Delsarte–Yudin and Cohn–Woo three-point bounds for 33 axes on ℝP⁴ with the Yukawa repulsion exp(−2r)/r

N = 33 undirected axes in ℝ⁵ act as classical particles. Two at an angle θ have the distance r = sin θ. The energy E sums exp(−2r)/r over all 528 pairs, and E₀ is its minimum.

Bounds are rounded outwards (lower ones down, upper ones up). The percentages that pairs and triples leave or close come from the printed bounds.

Write exp(−2r)/r as f(t), with t = cos²θ. The zonal polynomials of ℝP⁴ are P₁ = (5t − 1)/4, P₂ = (21t² − 14t + 1)/8, P₃ = (429t³ − 495t² + 135t − 5)/64, P₄ = (2431t⁴ − 4004t³ + 2002t² − 308t + 7)/128, … By the addition theorem, each structure factor S_k = 1 + (2/33) Σ_pairs P_k(t) is a sum of squares. For h = Σ c_k P_k,
E = 544.5 c₀ − 16.5 h(1) + Σ_pairs (f − h) + 16.5 Σ_(k≥1) c_k S_k,
so E₀ ≥ 544.5 c₀ − 16.5 h(1) if h ≤ f and c₁, c₂, … ≥ 0.

Where should h touch f? The uniform moments are ⟨t^j⟩ = 1/5, 3/35, 1/21, … If S₁ to S_m vanished, a particle's 32 partners would have Σ t^j = 33⟨t^j⟩ − 1 = 28/5, 64/35, 4/7, … up to j = m. Rule m, the Gauss or Radau quadrature for these sums, puts w partners at each root t of a polynomial. As f's derivatives are nonnegative, its Hermite interpolant there is an h ≤ f. Each has c_k ≥ 0, and proves E₀ ≥ 16.5 Σ w f. The last column is the rule's own 1 + Σ w P_(m+1)(t), which no real configuration can make negative. All entries are calculated from the unrounded t and w.
m | polynomial | t (w) | f(t) | lower bound | S_(m+1)
1 | 40t − 7 | 7/40 (32) | 0.1790 | 94.50 | −2.2
2 | t(49t − 16) | 0 (14.85), 0.327 (17.15) | 0.1353, 0.2361 | 99.961 | 0.17
At m = 3, 189t² − 56t − 1 has a root outside (0, 1). Rule 2 has S₄ = 2.9, S₅ = −0.34, S₆ = 1.2, S₇ = 1.2, S₈ = 1.1. Imposing S_k ≥ 0 up to k = 14 gives 100.056.

For an explicit h of degree 2, round the nodes to 0, 0.3, 0.3 (doubled where h is tangent). Calculated unrounded and shown to 6 decimals, f's divided differences are
order 0: 0.135335, 0.224253, 0.224253
order 1: 0.296391, 0.428213
order 2: 0.439409
h = 0.135335 + 0.296391t + 0.439409t(t − 0.3)
= 0.135335 + 0.164568t + 0.439409t²
= 0.205913 + 0.366006 P₁ + 0.167394 P₂.
Here f − h = t(t − 0.3)² f⁽³⁾(ξ)/6 ≥ 0, h(1) = 0.73931 and E₀ ≥ 99.92.

Could real particles follow rule 2? Call its shells A, B. The polynomials ℓ_a = Σ ℓ_ak P_k that are 1 on shell a and 0 on the others are 0.3875 − 2.45 P₁, 0.6125 + 2.45 P₁. Sums of their products would be uniform averages, so a pair in shell c, at t, would carry 33 Σ ℓ_ak ℓ_bk P_k(t)/n_k − ℓ_a(1)δ_bc − ℓ_b(1)δ_ac triangles with the other sides a and b, where n_k = 1, 14 counts harmonics. The table uses the unrounded t and ℓ.
ab on c | Gram determinant (best signs) | count
AA on A | 1 | 5.543
AB on A | 0.673 | 8.307
BB on A | 0.347 | 8.843
AA on B | 0.673 | 7.193
AB on B | 0.347 | 7.657
BB on B | 0.394 | 8.493
The counts aren't all integers.

For three distinct particles x, y, z let u = x·y, v = x·z, p = y·z − uv and q = (1 − u²)(1 − v²). The zonal polynomials of the azimuths about x become Q₀ = 1, Q₁ = p, Q₂ = (4p² − q)/3, Q₃ = 2p³ − pq, Q₄ = (16p⁴ − 12p²q + q²)/5, Q₅ = (16p⁵ − 16p³q + 3pq²)/3, … Averaged over triples, for i, j of the parity of k, M_k[i, j] = 31⟨u^i v^j Q_k⟩ + ⟨u^(i+j) (1 − u²)^k⟩ is positive semidefinite, by the same addition theorem, and the Gram determinant requires q ≥ p². A semidefinite program adds this up to total degree D, and interval arithmetic verifies its bound.
D | moments | nearest shells t (w) with w > 0.06, uncertified | lower bound | seconds
8 | 14 | 0.01 (15.6), 0.33 (16.4) | no gain | 0.2
12 | 33 | 0.01 (15.6), 0.33 (16.4) | no gain | 0.3
16 | 63 | 0 (9.8), 0.03 (5.7), 0.16 (1.2), 0.34 (15.3) | 100.141 | 2.4
20 | 107 | 0.0005 (10.2), 0.03 (3.9), 0.08 (2.5), 0.33 (10.8), 0.36 (4.7) | 100.162 | 5.5
24 | 168 | 0.004 (13.3), 0.09 (3.5), 0.34 (15.2) | 100.166 | 45

The best of 1000 numerical descents has, numerically, 4 kinds of site (12 + 12 + 6 + 3), with t from 0 to 0.411. Its verified energy gives 100.166 ≤ E₀ ≤ 100.389. Random positions average 122.18, so the correlation energy (the amount that the upper bound saves) is 21.79. Pairs alone leave 1.5% of the correlation energy. Triples close 0% of that at D = 8, 0% at D = 12, 25.5% at D = 16, 31.8% at D = 20 and 33.0% at D = 24, leaving 1.0%.

At D = 16 the gain over pairs (uncertified) falls to 66% without q ≥ p², 94% without M₀, 38% without M₁, 58% without M₂, 46% without M₃, 33% without M₄ and 87% without M₅. These tests don't cover the other constraints. At D = 24, S₁ to S₆ are 0, 0.0014, 0.33, 2.5, 0.17, 0.89 in the relaxed optimum (where 0 means under 10⁻⁴) and 5.2×10⁻⁵, 0.011, 0.42, 2.3, 0.15, 1.2 in the trial. On the trial, the certificate's slack comes from penalized triangles (44%), M₄ (19%), M₂ (12%), M₅ (9%), M₃ (7%) and smaller terms (9%). No pair's slack can exceed the gap, so interval bounds on it show that a ground state has every r ≥ 0.24.